Stretching zero-point energy of 1-bromopropane

Consider the 7 bonds to hydrogen of 1-bromopropane (SMILES CCCBr), with the dihedral Br–C–C–C near 180°, leaving out all other motion: 1 and 2 are C–H (1.098 Å, a = 1.96 Å⁻¹); 3 and 4 are C–H (1.103 Å, a = 1.95 Å⁻¹); 5 and 6 are C–H (1.103 Å, a = 1.94 Å⁻¹); 7 is C–H (1.101 Å, a = 1.93 Å⁻¹). With Δrᵢ a bond's extension and aᵢ its Morse parameter, let xᵢ = aᵢΔrᵢ ∈ ℝ, pᵢ = −i∂/∂xᵢ and yᵢ = 1 − exp(−xᵢ). Wilson's kinetic matrix and B3LYP/def2-SVP force constants, rounded and without couplings under 0.4%, give symmetric matrices g and f. In cm⁻¹, H = p·gp + y·fy, with

p·gp = 69.7(p₁² + p₂²) + 68.9(p₃² + p₄²) + 68.2(p₅² + p₆²) + 67.5p₇² − 3.5p₁p₂ − 3p₃p₄ − 3.2(p₅p₆ + p₅p₇ + p₆p₇),
y·fy = 35100(y₁² + y₂²) + 34500(y₃² + y₄²) + 35000(y₅² + y₆²) + 35800y₇² + 310y₁y₂ + 480y₃y₄ + 370y₅y₆ + 350(y₅y₇ + y₆y₇).

Bound its lowest eigenvalue E. All claims are about this model, not about experiment.

Bounds, including any figure marked "at least", are rounded outwards (lower ones down, upper ones up); within lower bounds, ε and d·η/2 are rounded up, and the bonds' energies down. The percentages below come from the printed numbers.

Uncoupled, each bond would be a Morse oscillator with energy √(gᵢᵢfᵢᵢ) − gᵢᵢ/4, in all 2·1546.6946 + 2·1524.5435 + 2·1527.9419 + 1537.6346 = 10735.9946. Since |2gᵢⱼpᵢpⱼ| ≤ ε(gᵢᵢpᵢ² + gⱼⱼpⱼ²) for ε = |gᵢⱼ|/√(gᵢᵢgⱼⱼ), and likewise for f, paying for the cross terms leaves the shares (0.974, 0.974, 0.978, 0.978, 0.952, 0.952, 0.952) of the gᵢᵢ and (0.995, 0.995, 0.993, 0.993, 0.989, 0.989, 0.99) of the fᵢᵢ. So E ≥ 2·1522.81 + 2·1502.52 + 2·1482.91 + 1493.07 = 10509.55, and with one quantum in bond 5 the next level is at least 13377.98.

Completing a square with any vector field F(x) gives p·gp ≥ div F − F·g⁻¹F. Take F = N(y − η) for a matrix N with diagonal d, so that div F = Σdᵢ(1 − yᵢ), and put η = f⁻¹d/2. What remains is a quadratic form, and

E ≥ tr N − d·η/2 whenever f − Nᵀg⁻¹N ⪰ 0.

For N = diag(1547.7, 1547.7, 1530.1, 1530.1, 1515.8, 1515.8, 1524.9) that matrix has the pivots 711, 5.93, 504, 7.98, 1270, 964, 9.93, and E ≥ 10712.1 − 116.24. The choice N = √(gf) makes the matrix vanish. Its trace is half the sum of the harmonic frequencies 3037.0, 3060.4, 3095.5, 3106.1, 3117.7, 3132.3, 3160.3, which before their rounding is at least 10854.651. It has d = (1563.95, 1563.95, 1541.61, 1541.61, 1544.67, 1544.67, 1554.19) and η = (0.0222, 0.0222, 0.0222, 0.0222, 0.0218, 0.0218, 0.0215), whose unrounded values give d·η/2 ≤ 119.338.

From above, take the product of exp(−bᵢ(1 − mᵢ)xᵢ + bᵢyᵢ), with b = (22.44, 22.44, 22.38, 22.38, 22.65, 22.65, 23.03) and means ⟨y⟩ = m = (0.0222, 0.0222, 0.0222, 0.0222, 0.0218, 0.0218, 0.0215). Its energy is 5308.70 (kinetic) + 5308.88 (variances) + 119.31 (m·fm). Ritz's method multiplies it by polynomials in y. Each distance below is to the best opposite bound, 10735.325726 or 10735.325728, relative to the anharmonic correction 119.338.

method | bound | distance | time
N diagonal | ≥ 10595.86 | 117% | 30 ms
N on bonds that meet (17 entries) | ≥ 10735.313 | 0.011% | 30 ms
N full (49 entries) | ≥ 10735.313 | 0.011% | 7 ms
degree 0 (1 function) | ≤ 10736.9 | 1.3% | 40 ms
degree 2 (36 functions) | ≤ 10735.350 | 0.020% | 40 ms
degree 4 (330 functions) | ≤ 10735.325765 | 3.3×10⁻⁵% | 70 ms
degree 6 (1716 functions) | ≤ 10735.325728 | 1.7×10⁻⁶% | 100 ms

Temple's inequality, with the variance 0.002333 at degree 6 and the next level's bound 13377.98, gives E ≥ 10735.325726. That beats the full N. So 10735.325726 ≤ E ≤ 10735.325728 for 1-bromopropane, and the uncoupled value is too high by at least 0.66.

Forcing some entries of N to zero, and maximizing its trace again, shows what the 5 kinds of pair with the largest |NᵢⱼNⱼᵢ| are worth; the loss is the fall in the lower bound. Couplings are relative to the geometric mean of the diagonal, and the correlation of the y's is the Ritz state's.

pairs | bonds | in g | in f | correlation | loss
(1,2) | C–H, C–H | −0.025 | 0.004 | −0.015 | 32
(5,7) (6,7) | C–H, C–H | −0.024 | 0.005 | −0.014 | 40
(5,6) | C–H, C–H | −0.023 | 0.005 | −0.014 | 28
(3,4) | C–H, C–H | −0.022 | 0.007 | −0.014 | 22
(1,3) (2,4) | C–H, C–H | 0 | 0 | 0.000 | <0.3

For other masses, recalculate the full N, and the Ritz value at degree 6 with b and m adapted to the new g. A deuteron on bond 1 makes g₁₁ = 37.6 and 10327.835 ≤ E ≤ 10327.849. A deuteron on bond 3 makes g₃₃ = 37.12 and 10332.962 ≤ E ≤ 10332.975. A deuteron on bond 5 makes g₅₅ = 36.75 and 10331.949 ≤ E ≤ 10331.963. A deuteron on bond 7 makes g₇₇ = 36.37 and 10329.296 ≤ E ≤ 10329.310. In this model deuterium therefore prefers bond 1 (C–H), by at least 1.4 cm⁻¹.

Gaps and ratios use the printed bounds unless stated. Intermediate decimals and uncertified values are each rounded from full precision. The final lower bound is from Temple's inequality.